Temple and Lehmann bounds for a power-law potential in the s wave

In the continuum in three dimensions, H = −∇² + V(r) (ħ = 1, mass ½), with V(r) = r^(5/4). Bound the lowest level E with ℓ = 0, using N-term polynomials in r times r e^(−r) or in r² times r e^(−0.35r²) as reduced radial functions. Errors are relative to the kinetic energy.

Bounds are rounded outwards (lower ones down, upper ones up), and Temple's parameter ρ is rounded down. Errors and the gap come from the printed numbers.

Temple's bound, E ≥ ⟨H⟩ − σ²/(ρ − ⟨H⟩) with σ² = ⟨H²⟩ − ⟨H⟩², follows from (H − E)(H − ρ) ≥ 0. It needs a ρ above ⟨H⟩ and no higher than the rest of this sector's spectrum. Interval arithmetic shows V ≥ 9.22 − 0.00181875/sinh²(0.25r) − 8.835 sech²(0.25r). That Pöschl–Teller potential, a constant plus α²s(s − 1)/sinh²(αr) − α²b(b + 1) sech²(αr) with α = 0.25, s = 0.97 and b = 11.4, adds −α²(b − s − 2n)² to that constant for n nodes. It therefore has its second level at 9.22 − (0.25·8.43)² ≈ 4.778, so take ρ = 4.7. For reference, node counting gives 2.53543389 < E < 2.53543390, with a kinetic energy near 0.975. The tables give the N-term Ritz upper bound, that state's variance and Temple bound, and Lehmann's lower bound. Brackets give errors from the middle of the node count's interval.

For u = r e^(−r), Hu/u = 2/r − 1 + r^(5/4). ⟨1/r⟩ = 1 and ⟨r^(5/4)⟩ ≈ 1.74172, so ⟨H⟩ ≈ 2.74172. The square is 4/r² − 4/r + 1 + 4r^(1/4) − 2r^(5/4) + r^(5/2), so ⟨H²⟩ ≈ 8.000 − 4.000 + 1.000 + 4.287 − 3.483 + 4.626 ≈ 10.430 and σ² ≈ 2.913. Temple subtracts 2.913/1.958 ≈ 1.488.
With u normalized and ru added, the matrices of 1, H and H² are S ≈ [[1, 1.5], [1.5, 3]], H ≈ [[2.74172, 4.20116], [4.20116, 10.7156]] and G ≈ [[10.4304, 11.1272], [11.1272, 47.5606]]. From the unrounded entries, Ritz's equation is λ² − 8.44965λ + 15.6391 ≈ 0. Lehmann's bound, the best Temple bound in the span, is the root below ρ of det(G − ρH − λ(H − ρS)), here λ² − 23.7231λ + 45.2846 ≈ 0.
N | Ritz | its σ² | its Temple bound | Lehmann
1 | 2.742 (21%) | 2.91 | 1.25 (132%) | 1.25 (132%)
2 | 2.739 (21%) | 3.34 | 1.03 (154%) | 2.093 (45%)
3 | 2.600 (6.6%) | 0.553 | 2.336 (20%) | 2.485 (5.2%)
4 | 2.5440 (0.88%) | 0.199 | 2.451 (8.7%) | 2.510 (2.6%)
6 | 2.5396 (0.43%) | 0.148 | 2.471 (6.6%) | 2.5275 (0.81%)
8 | 2.53561 (0.018%) | 0.00814 | 2.5318 (0.37%) | 2.5344 (0.11%)
At N = 8 (50 ms), the Ritz state's innermost 1% of probability carries 67% of σ², and its outermost 1% carries 21%.

For u = r e^(−0.35r²), Hu/u = 2.1 + r^(5/4) − 0.49r². ⟨r^(5/4)⟩ ≈ 1.4940102 and ⟨r²⟩ = 15/7 ≈ 2.1428571, so ⟨H⟩ ≈ 2.5440102. The square is 4.41 + 4.2r^(5/4) − 2.058r² + r^(5/2) − 0.98r^(13/4) + 0.2401r⁴, so ⟨H²⟩ ≈ 4.41000 + 6.27484 − 4.41000 + 2.83443 − 4.44468 + 1.83750 ≈ 6.50209 and σ² ≈ 0.03010. Temple subtracts 0.03010/2.156 ≈ 0.01396.
Adding r²u gives S ≈ [[1, 2.14286], [2.14286, 7.65306]], H ≈ [[2.54401, 5.28539], [5.28539, 26.1401]] and G ≈ [[6.50209, 12.7641], [12.7641, 100.786]]. From the unrounded entries, Ritz's equation is λ² − 7.499590λ + 12.59804 ≈ 0. Lehmann's is λ² − 8.399655λ + 14.85097 ≈ 0.
N | Ritz | its σ² | its Temple bound | Lehmann
1 | 2.54402 (0.88%) | 0.0301 | 2.5300 (0.56%) | 2.5300 (0.56%)
2 | 2.5403 (0.50%) | 0.0249 | 2.5287 (0.69%) | 2.5302 (0.54%)
3 | 2.535641 (0.021%) | 0.00244 | 2.53451 (0.095%) | 2.53457 (0.089%)
4 | 2.53559 (0.016%) | 0.00189 | 2.53471 (0.074%) | 2.53474 (0.071%)
6 | 2.535459 (0.0026%) | 0.000497 | 2.53522 (0.022%) | 2.53523 (0.021%)
8 | 2.5354414 (0.00077%) | 0.000208 | 2.535345 (0.0091%) | 2.535346 (0.0090%)
At N = 8 (70 ms), the Ritz state's innermost 1% of probability carries 38% of σ², and its outermost 1% carries 9%. The node count's ρ = 4.84 would take Lehmann's bound to 2.535354 (0.0082%).

With ρ = 4.7, the tables give at best 2.535346 ≤ E ≤ 2.5354414, a gap of 0.0098%.